Blume–Capel model on the Shastry–Sutherland lattice, with J₁, J₂, J₄ and D

The infinite Shastry–Sutherland lattice has sites (1,−2), (−2,−1), (2,1), (−1,2), repeated with periods (6,0) and (0,6), with metric R² = x² + y². Each site has a spin S = 0 or ±1, and H = Σ J SᵢSⱼ + Σ D Sᵢ², counting each pair once, with couplings labelled by symmetry class.

class | R² | example | pairs per site
1 | 8 | (4,−1) to (2,1) | 1/2
2 | 10 | (2,1) to (−1,2) | 2
4 | 32 | (1,−2) to (5,2) | 1/2

Bound the ground-state energy per site, E₀, for (J₁, J₂, J₄, D) = (5, −2, −1, 2), (10, −8, 5, 7), (3, 2, 1, 2), (3, 3, 2, 4), (−12, −4, 9, 5), (8, 1, −5, 1) and (−5, 3, 1, 1).

With spatial averages Q = ⟨S²⟩ and C = ⟨SᵢSⱼ⟩, the energy per site is E = (1/2)J₁C₁ + 2J₂C₂ + (1/2)J₄C₄ + DQ. An inequality that holds in every state of a small cluster can be averaged over all the cluster's symmetry images. That makes it a linear constraint on these moments in any configuration, periodic or not. Below, a, b, c, … are the values on a cluster's sites, in order, and brackets give the classes of their pairs. Each step adds a constraint that the last optimum violates, and minimizes E again. The steps were picked from a wider search, with the final certificate known.

For (5, −2, −1, 2), E = 2Q + (5/2)C₁ − 4C₂ − (1/2)C₄. Term by term, E ≥ −7 at the moments (Q, C₁, C₂, C₄) = (0, −1, 1, 1).
On the pair a (2,1), b (−1,2) [in class 2], the integer N = a−b has ⟨N⟩ = 0 and ⟨N²⟩ = 2Q − 2C₂, so N(N−1) ≥ 0 gives L₁ = Q − C₂ ≥ 0. It was −1 at the last optimum; now linear programming gives E ≥ −5 at (1, −1, 1, 1).
On the triangle a (2,1), b (−1,2), c (1,4) [bc in class 1; ab, ac in 2], (b+c−2a)(b+c−2a−1) ≥ 0 gives L₂ = 3Q + C₁ − 4C₂ ≥ 0. It was −2; now E ≥ −3 at (1, −1, 1/2, 1).
On the sites of L₂, b² + c² − ab − ac + 2bc ≥ 0 in all 3³ states, so L₃ = Q + C₁ − C₂ ≥ 0. It was −1/2; now E ≥ −2 at (1, −1/3, 2/3, 1).
On the sites of L₂, −ab − ac + bc ≥ −1 in all 3³ states, so L₄ = 1 + C₁ − 2C₂ ≥ 0. It was −2/3; now E ≥ −7/5 at (3/5, −1/5, 2/5, 1).
On (1,−2), (5,2) [in class 4], (a−b)(a−b−1) ≥ 0 gives L₅ = Q − C₄ ≥ 0. It was −2/5; now E ≥ −6/5 at (3/5, −1/5, 2/5, 3/5).
On the sites of L₂, 2a² + b² + c² − 3ab − 3ac + 2bc ≥ 0 in all 3³ states, so L₆ = 2Q + C₁ − 3C₂ ≥ 0. It was −1/5; now E ≥ −7/6 at (2/3, −1/3, 1/3, 2/3).
The certificate is E + 7/6 = (7/6)L₃ + (7/6)L₄ + (1/2)L₅ + (1/6)L₆, in which no term is negative. From above, a search of periodic cells suggests S = −1 where y ≡ 1, 2, 5, 16 mod 18; S = +1 for 7, 10, 11, 14; otherwise S = 0 (12-site cell). Per cell SᵢSⱼ sums to −2 over 6, 8 over 24 and 4 over 6 pairs, which matches the optimum, so E₀ = −7/6.
Relative to the ordering energy (a uniformly random configuration’s energy minus this one’s), 4/3 + 7/6 = 5/2, the gap went 233%, 153%, 73%, 33%, 9.3%, 1.3%, 0, and dropping one constraint reopens it to 23% (L₃), 23% (L₄), 6.7% (L₅) or 1.3% (L₆). For general couplings the multipliers are (4J₁ + 8J₂ + J₄ + 2D)/6 on L₃, (J₁ − 4J₂ − 2J₄ − 4D)/6 on L₄, −J₄/2 on L₅ and (J₄ + 2D − 2J₁ − 4J₂)/6 on L₆. Varying J₄ alone, the proof holds for −2 ≤ J₄ ≤ 0. Below −2 the structure is beaten by S = −1 where y ≡ 0, 3 mod 4; otherwise S = +1 (8-site cell), with moments (1, −1, 0, 1).

For (10, −8, 5, 7), E = 7Q + 5C₁ − 16C₂ + (5/2)C₄. With L₁ to L₆, E ≥ −13/2 at (1, 1, 1, −1).
On (1,−2), (2,1), (5,2) [ab, bc in 2; ac in 4], (a−2b+c)(a−2b+c−1) ≥ 0 gives L₇ = 3Q − 4C₂ + C₄ ≥ 0. It was −2; now E ≥ −59/14 at (5/7, −3/7, 2/7, −1).
On the rhombus a (1,−2), b (4,−1), c (2,1), d (5,2) [bc in 1; ab, ac, bd, cd in 2; ad in 4], N = b+c−a−d has ⟨N⟩ = 0 and ⟨N²⟩ = 4Q + 2C₁ − 8C₂ + 2C₄, so N(N−1) ≥ 0 gives L₈ = 2Q + C₁ − 4C₂ + C₄ ≥ 0. It was −8/7; now E ≥ −3/2 at (2/3, −1/3, 1/3, 1/3).
The certificate is E + 3/2 = (3/2)L₄ + L₆ + (5/2)L₈. Take S = −1 everywhere. Per cell SᵢSⱼ sums to 2 over 2, 8 over 8 and 2 over 2 pairs, and the moments are (1, 1, 1, 1), so E₀ = −3/2.
Relative to the ordering energy, 14/3 + 3/2 = 37/6, the gap went 81%, 44%, 0, and dropping one constraint reopens it to 12% (L₄), 3.2% (L₆) or 44% (L₈).

For (3, 2, 1, 2), E = 2Q + (3/2)C₁ + 4C₂ + (1/2)C₄. With L₁ to L₈, E ≥ −6 at (0, −1, −1, −1).
On (4,−1), (2,1) [in class 1], a² + b² + 2ab ≥ 0 in all 3² states, so L₉ = Q + C₁ ≥ 0. It was −1; now E ≥ −9/2 at (0, 0, −1, −1).
On the sites of L₅, a² + b² + 2ab ≥ 0 in all 3² states, so L₁₀ = Q + C₄ ≥ 0. It was −1; now E ≥ −4 at (0, 0, −1, 0).
On the sites of L₂, 2a² + b² + c² + 3ab + 3ac + 2bc ≥ 0 in all 3³ states, so L₁₁ = 2Q + C₁ + 3C₂ ≥ 0. It was −3; now E ≥ −4/3 at (1, −1, −1/3, −1).
On the sites of L₂, ab + ac + bc ≥ −1 in all 3³ states, so L₁₂ = 1 + C₁ + 2C₂ ≥ 0. It was −2/3; now E ≥ −1 at (1, 1, −1, −1).
On the sites of L₇, a² + c² + ab + 2ac + bc ≥ 0 in all 3³ states, so L₁₃ = Q + C₂ + C₄ ≥ 0. It was −1; now E ≥ −7/10 at (3/5, −3/5, −1/5, −2/5).
On the sites of L₂, b² + c² + ab + ac + 2bc ≥ 0 in all 3³ states, so L₁₄ = Q + C₁ + C₂ ≥ 0. It was −1/5; now E ≥ −2/3 at (2/3, −1/3, −1/3, −1/3).
On the rhombus a (1,−2), b (4,−1), c (2,1), d (5,2), add these lines, whose means follow the arrows:
  2(b² + c²) + a² + d² → 6Q
  4bc → 4C₁
  3(ab + ac + bd + cd) → 12C₂
  2ad → 2C₄
Over 3⁴ states the least sum is 0, so L₁₅ = 3Q + 2C₁ + 6C₂ + C₄ ≥ 0. It was −1; now E ≥ −1/6 at (2/3, −1/3, −1/3, 2/3).
The certificate is E + 1/6 = (1/12)L₅ + (1/6)L₁₂ + (1/6)L₁₄ + (7/12)L₁₅. Take S = −1 where y ≡ 1, 5 mod 9; S = +1 for 4, 8; otherwise S = 0 (12-site cell). Per cell SᵢSⱼ sums to −2 over 6, −8 over 24 and 4 over 6 pairs, which matches the optimum, so E₀ = −1/6.
Relative to the ordering energy, 4/3 + 1/6 = 3/2, the gap went 389%, 289%, 256%, 78%, 56%, 36%, 33%, 0, and dropping one constraint reopens it to 5.6% (L₁₂), 2.2% (L₁₄) or 33% (L₁₅). Dropping just L₅ costs nothing. The simpler choice of S = −1 where y ≡ 1 mod 3; otherwise S = +1 (4-site cell) has moments (1, −1, 0, −1), so the certificate's nonzero term is L₅ = 2, and it lies (1/12)·2 = 1/6 above the lower bound.

For (3, 3, 2, 4), E = 4Q + (3/2)C₁ + 6C₂ + C₄. With L₁ to L₁₅, E ≥ −1/4 at (1/4, 1, −1/2, 1/4).
On the sites of L₁, b² + ab ≥ 0 in all 3² states, so L₁₆ = Q + C₂ ≥ 0. It was −1/4; now E ≥ 0 at (0, 0, 0, 0).
The certificate is E = (1/4)L₁₀ + (3/4)L₁₅ + (3/2)L₁₆. Take S = 0 everywhere. Per cell SᵢSⱼ sums to 0 over 2, 0 over 8 and 0 over 2 pairs, which matches the optimum, so E₀ = 0.
Relative to the ordering energy, 8/3, the gap went 9.4%, 0, and dropping one constraint reopens it to 19% (L₁₅) or 9.4% (L₁₆). Dropping just L₁₀ costs nothing. For general couplings the multipliers are (2J₄ − J₁)/4 on L₁₀, J₁/4 on L₁₅, (4J₂ − 3J₁)/2 on L₁₆ and (2J₁ − 4J₂ − J₄ + 2D)/2 on Q. Varying J₂ alone, the proof holds for 9/4 ≤ J₂ ≤ 3.

For (−12, −4, 9, 5), E = 5Q − 6C₁ − 8C₂ + (9/2)C₄. With L₁ to L₁₆, E ≥ −19/2 at (1, 1, 1/2, −1).
On the sites of L₇, −ab + ac − bc ≥ −1 in all 3³ states, so L₁₇ = 1 − 2C₂ + C₄ ≥ 0. It was −1; now E ≥ −31/4 at (1/2, 1, 1/4, −1/2).
On the sites of L₉, (a−b)(a−b−1) ≥ 0 gives L₁₈ = Q − C₁ ≥ 0. It was −1/2; now E ≥ −11/2 at (1, 1, 0, −1).
The certificate is E + 11/2 = (1/2)L₁₀ + 4L₁₇ + (9/2)L₁₈ + (3/2)(1 − C₁). Take S = −1 where y ≡ 1, 8, 10, 11 mod 12; otherwise S = +1 (8-site cell). Per cell SᵢSⱼ sums to 4 over 4, 0 over 16 and −4 over 4 pairs, which matches the optimum, so E₀ = −11/2.
Relative to the ordering energy, 10/3 + 11/2 = 53/6, the gap went 45%, 25%, 0, and dropping one constraint reopens it to 45% (L₁₇) or 25% (L₁₈). Dropping just L₁₀ costs nothing. As Q = 1 + L₁₈ − (1 − C₁), and Q ≤ 1 always, any configuration within ε of E₀ has 1 − (2/3)ε ≤ Q ≤ 1.

For (8, 1, −5, 1), E = Q + 4C₁ + 2C₂ − (5/2)C₄. With L₁ to L₁₈, E ≥ −11/2 at (1, −1, 0, 1).
The certificate is E + 11/2 = L₅ + L₁₂ + 3(1 + C₁) + (3/2)(1 − C₄). Take S = −1 where y ≡ 0, 3 mod 4; otherwise S = +1 (8-site cell). Per cell SᵢSⱼ sums to −4 over 4, 0 over 16 and 4 over 4 pairs, which matches the optimum, so E₀ = −11/2.
As C₂ = (1/2)L₁₂ − (1/2)(1 + C₁), any configuration within ε of E₀ has −(1/6)ε ≤ C₂ ≤ (1/2)ε.

For (−5, 3, 1, 1), E = Q − (5/2)C₁ + 6C₂ + (1/2)C₄. With L₁ to L₁₈, E ≥ −7 at (1, 1, −1, 1).
The certificate is E + 7 = (1/2)L₁₅ + (1/2)(1 − Q) + (7/2)(1 − C₁) + 3(1 + C₂). Take S = −1 where x ≡ 1 mod 2; otherwise S = +1 (4-site cell). Per cell SᵢSⱼ sums to 2 over 2, −8 over 8 and 2 over 2 pairs, which matches the optimum, so E₀ = −7.
Relative to the ordering energy, 2/3 + 7 = 23/3, dropping one constraint reopens the gap to 6.5% (L₁₅). For general couplings the multipliers are J₄/2 on L₁₅, (3J₄ − 2D)/2 on (1 − Q), (2J₄ − J₁)/2 on (1 − C₁) and 2J₂ − 3J₄ on (1 + C₂). Varying D alone, the proof holds for D ≤ 3/2.

The searches whose results were kept took 0.2 s.